Sharing out the kinetic energy in H₉⁸⁺ as a piece of the square lattice

Nuclei 1–9, each of charge 1, are fixed in the xy plane at (0,0), (0,1), (1,1), (2,0), (2,1), (2,2), (2,3), (3,1) and (3,3), in units of 0.5. An electron in ℝ³, at distances r₁, …, r₉ from them, has H = −½Δ − 1/r₁ − … − 1/r₉ in atomic units. How well do fragments of fewer than 9 nuclei bound its ground energy E from below?

Bounds are rounded outwards (lower ones down, upper ones up). Gaps, and the percentages of them closed, come from the printed bounds.

The point group C₂v makes the sites within {1,9}, {2,7}, {3,6} and {4,8} equivalent. The distances are
site | to 1,9 | to 2,7 | to 3,6 | to 4,8 | to 5
1 | 2.12 | 0.5, 1.80 | 0.707, 1.41 | 1, 1.58 | 1.12
2 | 0.5, 1.80 | 1.41 | 0.5, 1.12 | 1.12, 1.5 | 1
3 | 0.707, 1.41 | 0.5, 1.12 | 0.707 | 0.707, 1 | 0.5
4 | 1, 1.58 | 1.12, 1.5 | 0.707, 1 | 0.707 | 0.5
5 | 1.12 (×2) | 1 (×2) | 0.5 (×2) | 0.5 (×2) | –

If H is an average of Hamiltonians with charges on fewer sites, E is at least the average of their ground energies, since H's ground state is a trial state for each of these fragments. If each fragment's weight is shared among its images under C₂v, it's enough to match the total charges 2 on {1,9}, 2 on {2,7}, 2 on {3,6}, 2 on {4,8} and 1 on {5}. Single atoms do best with charge 9 each and the weights 2/9, 2/9, 2/9, 2/9 and 1/9, which gives E ≥ −40.5. For more sites, a search with linear programs picks weights, and charges in steps of 0.5. Beyond pairs it skips some sets of sites, favouring the most spread out. Pairs are certified in spheroidal coordinates, larger fragments by Birman–Schwinger.

With nearest-neighbour pairs:
−½Δ − 6/r₁ − 3/r₂ (sites 0.5 apart) ≥ −24.26, weight 1/3
−½Δ − 3/r₂ − 6/r₃ (sites 0.5 apart) ≥ −24.26, weight 1/3
−½Δ − 6/r₄ − 3/r₅ (sites 0.5 apart) ≥ −24.26, weight 1/3
The charges add up: (1/3)(6) = 2 on {1,9}; (1/3)(3) + (1/3)(3) = 2 on {2,7}; (1/3)(6) = 2 on {3,6}; (1/3)(6) = 2 on {4,8}; (1/3)(3) = 1 on {5}. So E ≥ −(1/3)(24.26) − (1/3)(24.26) − (1/3)(24.26) ≥ −24.26.

With all pairs:
−½Δ − 4.5/r₁ − 4.5/r₅ (sites 1.12 apart) ≥ −14.64, weight 1/9
−½Δ − 4.5/r₁ − 4.5/r₆ (sites 1.41 apart) ≥ −13.50, weight 1/3
−½Δ − 4.5/r₂ − 4.5/r₅ (sites 1 apart) ≥ −15.32, weight 1/9
−½Δ − 4.5/r₂ − 4.5/r₈ (sites 1.5 apart) ≥ −13.27, weight 1/3
−½Δ − 4.5/r₃ − 4.5/r₈ (sites 1 apart) ≥ −15.32, weight 1/9
The charges add up: (1/9)(4.5) + (1/3)(4.5) = 2 on {1,9}; (1/9)(4.5) + (1/3)(4.5) = 2 on {2,7}; (1/3)(4.5) + (1/9)(4.5) = 2 on {3,6}; (1/3)(4.5) + (1/9)(4.5) = 2 on {4,8}; (1/9)(4.5) + (1/9)(4.5) = 1 on {5}. So E ≥ −(1/9)(14.64) − (1/3)(13.50) − (1/9)(15.32) − (1/3)(13.27) − (1/9)(15.32) ≥ −13.96.

With triples:
−½Δ − 2.5/r₁ − 2.5/r₄ − 3/r₆ (sites 1, 1.41, 1 apart) ≥ −9.57, weight 25/132
−½Δ − 3/r₁ − 3/r₄ − 3.5/r₆ ≥ −12.10, weight 9/22
−½Δ − 3/r₁ − 3/r₅ − 3/r₇ (sites 1.12, 1.80, 1 apart) ≥ −10.63, weight 79/792
−½Δ − 2.5/r₂ − 3/r₄ − 3/r₇ (sites 1.12, 1.41, 1.5 apart) ≥ −9.26, weight 1/33
−½Δ − 3.5/r₂ − 2.5/r₄ − 3/r₈ (sites 1.12, 1.5, 0.707 apart) ≥ −11.44, weight 5/132
−½Δ − 3/r₂ − 3/r₅ − 3/r₇ (sites 1, 1.41, 1 apart) ≥ −11.22, weight 185/792
The charges add up: (25/132)(2.5) + (9/22)(3) + (79/792)(3) = 2 on {1,9}; (79/792)(3) + (1/33)(5.5) + (5/132)(3.5) + (185/792)(6) = 2 on {2,7}; (25/132)(3) + (9/22)(3.5) = 2 on {3,6}; (25/132)(2.5) + (9/22)(3) + (1/33)(3) + (5/132)(5.5) = 2 on {4,8}; (79/792)(3) + (185/792)(3) = 1 on {5}. So E ≥ −(25/132)(9.57) − (9/22)(12.10) − (79/792)(10.63) − (1/33)(9.26) − (5/132)(11.44) − (185/792)(11.22) ≥ −11.16.

With quadruples:
−½Δ − 2/r₁ − 2/r₃ − 2/r₆ − 2.5/r₈ (sites 0.707, 1.41, 1.58, 0.707, 1, 0.707 apart) ≥ −10.58, weight 59/138
−½Δ − 2/r₁ − 2.5/r₃ − 2.5/r₇ − 3/r₈ (sites 0.707, 1.80, 1.58, 1.12, 1, 1.12 apart) ≥ −11.64, weight 8/69
−½Δ − 3/r₁ − 2/r₅ − 2.5/r₇ − 1.5/r₈ (sites 1.12, 1.80, 1.58, 1, 0.5, 1.12 apart) ≥ −9.89, weight 13/46
−½Δ − 3/r₁ − 2.5/r₅ − 3/r₇ − 1.5/r₈ ≥ −11.73, weight 1/46
−½Δ − 3.5/r₂ − 2.5/r₄ − 3.5/r₇ − 2.5/r₈ (sites 1.12, 1.41, 1.5, 1.5, 0.707, 1.12 apart) ≥ −13.61, weight 7/276
−½Δ − 3/r₂ − 3/r₅ − 3/r₇ (sites 1, 1.41, 1 apart) ≥ −11.22, weight 35/276
The charges add up: (59/138)(2) + (8/69)(2) + (13/46)(3) + (1/46)(3) = 2 on {1,9}; (8/69)(2.5) + (13/46)(2.5) + (1/46)(3) + (7/276)(7) + (35/276)(6) = 2 on {2,7}; (59/138)(4) + (8/69)(2.5) = 2 on {3,6}; (59/138)(2.5) + (8/69)(3) + (13/46)(1.5) + (1/46)(1.5) + (7/276)(5) = 2 on {4,8}; (13/46)(2) + (1/46)(2.5) + (35/276)(3) = 1 on {5}. So E ≥ −(59/138)(10.58) − (8/69)(11.64) − (13/46)(9.89) − (1/46)(11.73) − (7/276)(13.61) − (35/276)(11.22) ≥ −10.70.

All 9 nuclei together, with 10 Sturmian shells each, give −10.2142 ≤ E ≤ −10.2067 in 1.5 s. Gaps are measured from −10.2067.
fragments | site sets tried | lower | gap/(−E) | previous gap closed | added time
atoms | 5 | −40.5 | 297% | – | –
nearest-neighbour pairs | 4 | −24.26 | 138% | 54% | 0.2 s
all pairs | 20 | −13.96 | 37% | 73% | 0.5 s
triples | 17 | −11.16 | 9.3% | 75% | 19 s
quadruples | 15 | −10.70 | 4.8% | 48% | 37 s

By weight, the chosen pairs are 1.32 apart, against 1.03 over all 36 pairs. Searching again without one pair and its equivalents takes −13.96 to −14.22 for {1,6}, −14.22 for {2,8}, −14.15 for {3,8}, −14.01 for {1,5} and −14.01 for {2,5}. The pair bound lets each fragment choose its own state, with these uncertified moments:
state | ⟨−½Δ⟩ | ⟨1/r⟩ at 1,9 | ⟨1/r⟩ at 2,7 | ⟨1/r⟩ at 3,6 | ⟨1/r⟩ at 4,8 | ⟨1/r⟩ at 5
{1,5}, charges 4.5, 4.5 | 8.95 | 2.62 | – | – | – | 2.62
{1,6}, charges 4.5, 4.5 | 9.42 | 2.55 | – | 2.55 | – | –
{2,5}, charges 4.5, 4.5 | 8.84 | – | 2.68 | – | – | 2.68
{2,8}, charges 4.5, 4.5 | 9.55 | – | 2.53 | – | 2.53 | –
{3,8}, charges 4.5, 4.5 | 8.84 | – | – | 2.68 | 2.68 | –
all 9 | 2.9 | 0.976 | 1.16 | 1.86 | 1.49 | 2.17
On average they pay 9.28 of kinetic energy for 23.2 of attraction, where the real state pays 2.9 for 13.1.